Is Seidl's plan optimal for three electrons with a softened Coulomb repulsion?

On a continuous line, the unit cells from x = 0 to 13 have constant densities ρ = A 0.1, B 0.1, C 0.1, D 0.1, E 0.1, F 0.2, G 0.3, H 0.4, J 0.3, K 0.3, L 0.3, M 0.3, P 0.4. Pairs at distance d repel with w = 1/√(d² + 20.25). V is the least mean repulsion of any plan, a joint distribution of the 3 positions with density ρ.

Bounds on V are rounded outwards (lower ones down, upper ones up), and percentages come from the printed numbers. Numbers after “at least” are rounded down, and those after “within” up, as is the constant κ.

With ∫xρ = 24.3 and ∫x²ρ = 229.600, the mean d² of a pair is at most (229.600 − 590.49/3) = 32.77, which would need a fixed centre of mass. As w is falling and convex in d², V ≥ 0.412.

The running totals of ρ are 0.1, 0.2, 0.3, 0.4, 0.5, 0.7, 1, 1.4, 1.7, 2, 2.3, 2.6, 3. Seidl's plan puts particles where they reach t, t + 1 and t + 2, for t uniform in (0, 1), moving linearly through
t | positions | repulsion, at the unrounded positions
0 | 0, 7, 10 | 0.396
0.1 | 1, 7.25, 10.33 | 0.410
0.2 | 2, 7.5, 10.67 | 0.425
0.3 | 3, 7.75, 11 | 0.442
0.4 | 4, 8, 11.33 | 0.461
0.5 | 5, 8.33, 11.67 | 0.481
0.6 | 5.5, 8.67, 12 | 0.487
0.7 | 6, 9, 12.25 | 0.495
1 | 7, 10, 13 | 0.503
Integrating over t gives V ≤ 0.4647468. The plan would be optimal if w were convex in d, but w is concave below d ≈ 3.18. The tangent at d = 5.73 stays under w down to 0, and using it on that stretch makes w convex and gives V ≥ 0.4542238. The two differ because neighbours come within 3.00.

A plan on cell centres becomes a continuous one, with the same distances, when all particles slide together across their cells. This one gives V ≤ 0.4647:
probability | cells | d | repulsion, rounded
0.1 | AHL | 7, 10, 3 | 0.1202 + 0.0912 + 0.1849 = 0.3963
0.1 | BHL | 6, 9, 3 | 0.1333 + 0.0994 + 0.1849 = 0.4176
0.1 | CJM | 6, 9, 3 | 0.1333 + 0.0994 + 0.1849 = 0.4176
0.1 | DJM | 5, 8, 3 | 0.1487 + 0.1089 + 0.1849 = 0.4425
0.1 | EKL | 5, 6, 1 | 0.1487 + 0.1333 + 0.2169 = 0.4989
0.1 | FKM | 4, 6, 2 | 0.1661 + 0.1333 + 0.2031 = 0.5025
0.1 | FKP | 4, 7, 3 | 0.1661 + 0.1202 + 0.1849 = 0.4712
0.2 | GHP | 1, 6, 5 | 0.2169 + 0.1333 + 0.1487 = 0.4989
0.1 | GJP | 2, 6, 4 | 0.2031 + 0.1333 + 0.1661 = 0.5025

For a lower bound, take any plan and round each coordinate up or down at random, independently and without bias, to a mesh of spacing h. That adds a variance of h²/6 on average, so if w″ ≤ κ the repulsion rises by at most κh²/6 for each pair, or κh²/2 in all. Here w″ peaks at d² = 30.375, and κ = 0.00223 suffices. Whatever the plan, each cell's weight goes equally to its ends, giving node occupations m. So for any potential u on the nodes, the rounded plan costs at least the mesh bound, Σmu + min(repulsion − Σu), minimized over all their configurations. For h = 1, with an optimal u rounded:
x = 0, 1, 2, 3, 4, 5, 6, 7, 8, 9, 10, 11, 12, 13: m = 0.05, 0.1, 0.1, 0.1, 0.1, 0.15, 0.25, 0.35, 0.35, 0.3, 0.3, 0.3, 0.35, 0.2; u = 0, 0.0183, 0.0396, 0.0645, 0.0908, 0.1215, 0.1529, 0.1775, 0.1851, 0.1852, 0.1845, 0.1639, 0.1355, 0.1042
Rounded down, Σmu is 0.43302 and the minimum is 0.02885, with particles at 6, 9 and 13.

Finer meshes, with upper bounds from sliding plans across cells of side h (the best of which stands for V in gap/V), give
h | nodes | mesh bound | κh²/2, rounded up | V ≥ | V ≤ | gap/V | time
1 | 14 | 0.4618 | 0.0012 | 0.4606 | 0.4647 | 0.88% | 0.02 s
1/2 | 27 | 0.46307 | 0.00028 | 0.46279 | 0.46356 | 0.17% | 0.02 s
1/4 | 53 | 0.463224 | 0.000070 | 0.463154 | 0.463371 | 0.047% | 0.04 s
1/8 | 105 | 0.463268 | 0.000018 | 0.463250 | 0.463309 | 0.013% | 0.1 s
1/16 | 209 | 0.4632823 | 0.0000044 | 0.4632779 | 0.4632918 | 0.0030% | 0.6 s
1/32 | 417 | 0.4632855 | 0.0000011 | 0.4632844 | 0.4632880 | 0.00078% | 6 s

In the finest mesh plan, particles come as close as 0.031, and the centre of mass has variance 1.1, against 1.6 in Seidl's. A particle's mean distance to its nearest neighbour, by its cell, is (uncertified)
cell | A | B | C | D | E | F | G | H | J | K | L | M | P
Seidl's plan | 6.62 | 5.88 | 5.12 | 4.38 | 3.67 | 3.17 | 3.00 | 3.17 | 3.22 | 3.00 | 3.13 | 3.32 | 3.17
mesh plan | 6.98 | 6.23 | 5.48 | 5.45 | 5.10 | 3.44 | 1.63 | 2.22 | 2.97 | 1.92 | 1.97 | 3.17 | 4.15

The best of these bounds are 0.4632844 ≤ V ≤ 0.4632880, so Seidl's plan is too high by at least 0.31%. Changing the range in w = 1/√(d² + s), and taking the better of the mesh h = 1/16 and the bounds from Seidl's plan:
s | V ≥ | V ≤ | Seidl's plan | which is
2.25 | 0.6641 | 0.6642 | 0.6642 | optimal, as the tangent at d = 1.91 leaves w unchanged at all its distances
6.25 | 0.594761 | 0.594781 | 0.594781 | within 0.0034%, but not proved optimal
49 | 0.348757 | 0.348764 | 0.352255 | too high by at least 1.0%
182.25 | 0.20646 | 0.20647 | 0.20785 | too high by at least 0.66%